Critical couplings of the well 1/(1 + r⁸), from Birman–Schwinger traces

In the continuum in three dimensions, H = −∇² − g v(r) (ħ = 1, mass ½), with v(r) = 1/(1 + r⁸). Bound states with ℓ = 3 appear at couplings g₁ < g₂ < …. Bound the first two from the sums Tₙ = Σⱼ gⱼ⁻ⁿ, then repeat for ℓ = 4 and for ℓ = 5.

Bounds are rounded outwards (lower ones down, upper ones up). Percentages come from the printed numbers.

At zero energy the radial function is r³f, with f″ + 8f′/r = −g v f and f(0) = 1. It decays when the Jost function D(g) = f(∞) vanishes. Expanding f = Σ(−g)ⁿfₙ gives f₀ = 1 and fₙ₊₁(r) = ∫₀^r s v(s) [1 − (s/r)⁷] fₙ(s) ds/7, and these nested integrals were enclosed with piecewise Taylor polynomials in 1.5 s. With D = Σ(−g)ⁿdₙ:

d₁ = ∫ r v dr/7 ≈ 0.07933720
d₂ ≈ 0.002610456, d₃ ≈ 0.00004897242, d₄ ≈ 6.022787×10⁻⁷, d₅ ≈ 5.264818×10⁻⁹, d₆ ≈ 3.451225×10⁻¹¹

Decimals are shown rounded, and later steps use unrounded values. D is the determinant Π(1 − g/gⱼ) of a positive kernel, so T₁ = d₁, T₂ = d₁T₁ − 2d₂, and so on by Newton's identities:

T₂ ≈ 0.006294391 − 0.005220912 ≈ 0.001073479
T₃ ≈ 0.00008516680 − 0.00020710625 + 0.00014691726 ≈ 0.00002497781
T₄ ≈ 1.9816690×10⁻⁶ − 2.8022690×10⁻⁶ + 3.8853343×10⁻⁶ − 2.4091147×10⁻⁶ ≈ 6.556196×10⁻⁷
T₅ ≈ 1.792340×10⁻⁸, T₆ ≈ 4.978388×10⁻¹⁰

Positivity means Tₙ^(−1/n) < g₁ < Tₙ₋₁/Tₙ. By Bonferroni's inequalities, the first zero of D cut off at order n is a lower bound for odd n and an upper one for even n. A validated node count gives 35.5772 < g₁ < 35.5773, and brackets give each printed bound's relative error, from the middle of that interval.

n | Tₙ^(−1/n) | Tₙ₋₁/Tₙ | zero at order n
1 | 12.6 (65%) | none | 12.6 (65%)
2 | 30.5 (14%) | 74.0 (108%) | none
3 | 34.2 (3.9%) | 43.0 (21%) | 21.9 (38%)
4 | 35.14 (1.2%) | 38.1 (7.1%) | none
5 | 35.42 (0.44%) | 36.6 (2.9%) | 30.6 (14%)
6 | 35.521 (0.16%) | 36.01 (1.2%) | none

Four traces also define a 2×2 Ritz problem, (T₁ − gT₂)(T₃ − gT₄) = (T₂ − gT₃)², or g² − 315.4060g + 10378.99 = 0. Its roots G₁ ≈ 37.3234 and G₂ ≈ 278.08 give g₁ ≤ 37.4, 1.4 times closer than T₃/T₄, and g₂ ≤ 279. Taking G₂⁻⁴ ≈ 1.67×10⁻¹⁰ out of T₄ raises that trace's bound from 35.1428 to g₁ ≥ 35.1450, which removes 0.51% of its error. Taking G₁⁻³ ≈ 0.000019233 out of T₃ gives g₂ ≥ 55.8, which is 28% below the node count's g₂ ≈ 77.831.

For ℓ = 4, the kernel is [1 − (s/r)⁹]/9:
d₁ = ∫ r v dr/9 ≈ 0.06170671
d₂ ≈ 0.001645591, d₃ ≈ 0.00002576712, d₄ ≈ 2.703944×10⁻⁷
T₂ ≈ 0.00380771775 − 0.00329118216 ≈ 0.0005165356
T₃ ≈ 0.0000318737106 − 0.0001015440073 + 0.0000773013517 ≈ 7.631055×10⁻⁶
T₄ ≈ 4.708873×10⁻⁷ − 8.500064×10⁻⁷ + 1.5900040×10⁻⁶ − 1.0815777×10⁻⁶ ≈ 1.293072×10⁻⁷
Then g² − 471.7276g + 23844.33 = 0, so 52.7 ≤ g₁ ≤ 57.6 and, from T₃, 74 ≤ g₂ ≤ 415.

For ℓ = 5, the kernel is [1 − (s/r)¹¹]/11:
d₁ = ∫ r v dr/11 ≈ 0.05048731
d₂ ≈ 0.001131236, d₃ ≈ 0.00001518819, d₄ ≈ 1.388742×10⁻⁷
T₂ ≈ 0.0025489681 − 0.0022624722 ≈ 0.0002864959
T₃ ≈ 0.000014464405 − 0.000057113063 + 0.000045564575 ≈ 2.915917×10⁻⁶
T₄ ≈ 1.472168×10⁻⁷ − 3.240945×10⁻⁷ + 7.668109×10⁻⁷ − 5.554967×10⁻⁷ ≈ 3.443650×10⁻⁸
Then g² − 662.4951g + 47777.36 = 0, so 73.4 ≤ g₁ ≤ 82.4 and, from T₃, 96 ≤ g₂ ≤ 581.

In these two cases node counts give g₁ ≈ 53.813 and 75.583, and g₂ ≈ 104.59 and 134.89, so g₂/g₁ goes from 2.19 to 1.94 and 1.78. Bargmann's 1/T₁ now falls short of g₁ by 70% and 74%, and T₂^(−1/2) by 18% and 22%. These intervals don't order the second ℓ = 3 level and the first ℓ = 5 level, which the node count puts at g ≈ 77.831 and 75.583.